Quantum free energy of a crystal with the square structure at T = 1/10

An infinite planar crystal has lattice vectors (1, 0) and (0, 1), with A of mass 1 at (0, 0). Each pair along a unit vector n has energy ½κ(n·(u − u′))² in its in-plane displacements, with κ = 4 at distance 1 and κ = 1 at distance √2. With ħ and Boltzmann's constant 1, bound W, the excess of the quantum over the classical free energy per mode.

Bounds are rounded outwards (lower ones down, upper ones up), and the gaps between them come from the printed numbers.

W is the mean of g = T ln(sinh y/y), y = 5√x, over the eigenvalues x = ω² of D, the matrix of force constants. As a sum of T ln(1 + x/ν²) over Matsubara frequencies ν, g(x) has derivatives of alternating sign. Since (a − b)² ≤ 2a² + 2b² for each spring, x is at most twice the highest ω² of one atom with the rest clamped, so x ≤ 20.

Each site has four springs of 4 and four springs of 1, so its own block of D has eigenvalues 10, 10 and it adds to tr D² 2×10² + 4×16 + 4×1 = 268.

For k = 0, 1, …, the moments mₖ = ⟨xᵏ⟩ begin 1, 10, 134, 2020, 32294, 534620, 9062876, 156377672. The means of (20 − x)xᵏ begin 10, 66, 660, 8106, 111260, 1629524.

A Gauss, Radau or Lobatto rule replaces the spectrum by a few weighted nodes with the same moments up to order K, fixing none, one or both ends of x's range as nodes. The others are the roots of a polynomial that is orthogonal under the weight which vanishes at those ends. The rule integrates a Hermite interpolant of g, whose remainder has one sign, so rules with a node at 0 give lower bounds and the others upper bounds.
K = 1: Lobatto gives (1/2) g(0) + (1/2) g(20), so W ≥ 0.928.
   Gauss gives g(10), so W ≤ 1.236.
K = 2: Radau gives (17/67) g(0) + (50/67) g(67/5), so W ≥ 1.097.
   Radau gives (50/67) g(33/5) + (17/67) g(20) ≈ 0.7164 + 0.4709, so W ≤ 1.188.
K = 3: Lobatto gives (17/100) g(0) + (33/50) g(10) + (17/100) g(20) ≈ 0 + 0.8156 + 0.3155, so W ≥ 1.131.
   Gauss, from the roots of x² − 20x + 66, gives 0.5000 g(10 − √34) + 0.5000 g(10 + √34) ≈ 0.360 + 0.811, so W ≤ 1.171.
K = 4: Radau, from the roots of 187x² − 4355x + 20583, gives (697/6861) g(0) + 0.4949 g(6.592) + 0.40354 g(16.696) ≈ 0 + 0.4747 + 0.6747, so W ≥ 1.149.
   Radau, from the roots of 187x² − 3125x + 8283, gives 0.4035 g(3.304) + 0.4949 g(13.41) + (697/6861) g(20) ≈ 0.250 + 0.728 + 0.189, so W ≤ 1.167.
K = 5: Lobatto, from the roots of 8283x² − 166100x + 643697, gives 0.073105 g(0) + 0.42854 g(5.2496) + 0.426595 g(14.8035) + 0.071762 g(20) ≈ 0 + 0.35673 + 0.66496 + 0.13319, so W ≥ 1.1548.
   Gauss, from the roots of 6273x³ − 187510x² + 1518857x − 2733690, gives 0.3026 g(2.515) + 0.3897 g(9.934) + 0.30774 g(17.443) ≈ 0.1563 + 0.4797 + 0.5278, so W ≤ 1.1638.
K = 6: Radau, from the roots of 1366845x³ − 46792671x² + 469179070x − 1248969239, gives 0.0531395 g(0) + 0.361440 g(4.21739) + 0.345699 g(12.0783) + 0.239721 g(17.9384) ≈ 0 + 0.26190 + 0.47805 + 0.41785, so W ≥ 1.1578.
   Radau, from the roots of 1411725x³ − 36263229x² + 242626150x − 352303761, gives 0.2341 g(2.007) + 0.35199 g(7.8589) + 0.36242 g(15.821) + 0.05150 g(20) ≈ 0.1038 + 0.3760 + 0.5873 + 0.0956, so W ≤ 1.1627.

Gaps are relative to the last row's midpoint, W ≈ 1.16, and some odd K are skipped.
K | W ≥ | W ≤ | gap/W
6 | 1.1578 | 1.1627 | 0.42%
7 | 1.1591 | 1.1621 | 0.26%
8 | 1.1598 | 1.1617 | 0.16%
10 | 1.16054 | 1.16130 | 0.066%
12 | 1.16081 | 1.16115 | 0.029%
14 | 1.16092 | 1.16108 | 0.014%
16 | 1.160972 | 1.161047 | 0.0065%
18 | 1.160994 | 1.161032 | 0.0033%
These rules and 18 exact moments took 0.1 s. The Wigner–Kirkwood series begins 25/6 − 1675/36 + 631250/567 − 50459375/1512 ≈ −32302, with growing terms. Over a range of T, K = 8 gives:
T | W ≥ | W ≤
2/5 | 0.716923 | 0.716932
1/5 | 0.96802 | 0.96838
1/10 | 1.1598 | 1.1617
1/20 | 1.2892 | 1.2930
1/40 | 1.3707 | 1.3759

The derivatives of √x alternate too, so the K = 18 rules put the zero-point energy per mode at 1.49115 ≤ ⟨ω⟩/2 ≤ 1.49207.